Quantum Max Cut on a graph with 7 vertices and 14 edges

On 7 qubits, hᵢⱼ = (1 − SWAPᵢⱼ)/2 projects on a singlet. Bound the top eigenvalue λ of Σ hᵢⱼ over the 14 edges 1–2, 1–3, 1–7, 2–3, 2–4, 2–5, 3–4, 3–6, 3–7, 4–5, 4–7, 5–6, 5–7, 6–7.

Bounds are rounded outwards (lower ones down, upper ones up). Percentages come from the printed bounds, and the share of λ that the matching achieves is rounded down.

Any state's score bounds λ from below. A maximum cut, {1,4,5,6} | {2,3,7}, misses 2–3, 3–7, 4–5, 5–6, and scores 10/2 as a product state. Singlets on the matching 2–5, 3–6, 4–7 leave 1/4 on the other edges, and score 3 + 11/4 = 5.75.

From above, a star of d edges has Σh ≤ (d+1)/2, so the positive parts of 2⟨h⟩ − 1 form a fractional matching. Its dual, yᵢ + yⱼ ≥ 1 with y = 1/2 on every vertex, gives λ ≤ (14 + 3.5)/2 = 8.75.

Squares of Hermitian operators are nonnegative, and expand by h² = h and {hᵢⱼ, hᵢₖ} = (hᵢⱼ + hᵢₖ − hⱼₖ)/2. Images are under (1 6)(2 5)(3 7).
  (5 − 3(h₁₂ + h₁₇) − 2h₁₃)² = 25 − 13.5(h₁₂ + h₁₇) − 10h₁₃ − 3(h₂₃ + h₃₇) − 4.5h₂₇, weight 31, 2 images
  (9 − 4(h₁₂ + h₂₃ + h₂₄ + h₂₅))² = 81 − 32(h₁₂ + h₂₃ + h₂₄ + h₂₅) − 8(h₁₃ + h₁₄ + h₁₅ + h₃₄ + h₃₅ + h₄₅), weight 14, 2 images
  (9 − 4(h₁₃ + h₃₄ + h₃₆) − 3(h₂₃ + h₃₇))² = 81 − 28(h₁₃ + h₃₄ + h₃₆) − 22.5(h₂₃ + h₃₇) − 6(h₁₂ + h₁₇ + h₂₄ + h₂₆ + h₄₇ + h₆₇) − 8(h₁₄ + h₁₆ + h₄₆) − 4.5h₂₇, weight 16, 2 images
  (7 − 3(h₂₄ + h₃₄ + h₄₅ + h₄₇))² = 49 − 19.5(h₂₄ + h₃₄ + h₄₅ + h₄₇) − 4.5(h₂₃ + h₂₅ + h₂₇ + h₃₅ + h₃₇ + h₅₇), weight 16
The weighted sum is ≥ 0, with constant 2×31×25 + 2×14×81 + 2×16×81 + 16×49 = 7194. Dropping non-edges, each coefficient of −h should reach 968:
  1–2, 5–6: 31×13.5 + 14×32 + 16×6 = 962.5, short by 5.5 each
  1–3, 6–7: 31×10 + 14×8 + 16×28 + 16×6 = 966, short by 2 each
  1–7, 3–6: 31×13.5 + 16×6 + 16×28 = 962.5, short by 5.5 each
  2–3, 5–7: 31×3 + 14×32 + 16×22.5 + 16×4.5 = 973
  2–4, 4–5: 14×32 + 14×8 + 16×6 + 16×19.5 = 968
  2–5: 2×14×32 + 16×4.5 = 968
  3–4, 4–7: 14×8 + 16×28 + 16×6 + 16×19.5 = 968
  3–7: 2×31×3 + 2×16×22.5 + 16×4.5 = 978
Since h ≤ 1, λ ≤ (7194 + 26)/968 < 7.4587.

Diagonalization certifies 6.92007 ≤ λ ≤ 6.92008. Measured from the lower end, the stars are 26% off and these squares 7.8%. At level k of a hierarchy, a semidefinite program finds the best sum of squares of degree-k polynomials in Paulis or swaps:
  Pauli level 1 (12 moments): λ ≤ 9.2715, 34% off
  swap level 1 (69 moments): λ ≤ 7.0940, 2.5% off
  Pauli level 2 (69 moments): λ ≤ 7.0348, 1.7% off
  swap level 2 (125 moments, 0.6 s): λ ≤ 6.92008, <0.001% off

Uncertified ⟨h⟩ at swap level 1 (in brackets, the top eigenstate), for one edge of each symmetry class: 0.66 (0.52) on 1–2, 0.32 (0.35) on 1–3, 0.74 (0.71) on 1–7, 0.42 (0.51) on 2–3, 0.40 (0.33) on 2–4, 0.61 (0.73) on 2–5, 0.58 (0.54) on 3–4, 0.25 (0.29) on 3–7. The relaxation puts 7.771 on the 21 pairs within {1…7}, where a total spin ≥ 1/2 allows (7 − 1)(7 + 3)/8 = 7.5. That constraint alone gives 6.9573, closing 79% of the gap.

Total spin 7/2 scores 0. For each lower total spin S, the top eigenvalue, and its bound from swap level 1 with ⟨hS²⟩ = S(S+1)⟨h⟩ imposed:
  S = 5/2, irrep [6,1], dimension 7 − 1 = 6: x/2 ≈ 3.350, where x³ − 14x² + 61x − 81 = 0; bound 3.350
  S = 3/2, irrep [5,2], dimension 21 − 7 = 14: 5.670; bound 5.682
  S = 1/2, irrep [4,3], dimension 35 − 21 = 14: 6.920; bound 6.944
Only S = 1/2 has a bound reaching λ.

By the printed squares alone, the matching achieves 5.75/7.4587 ≥ 77.0% of λ.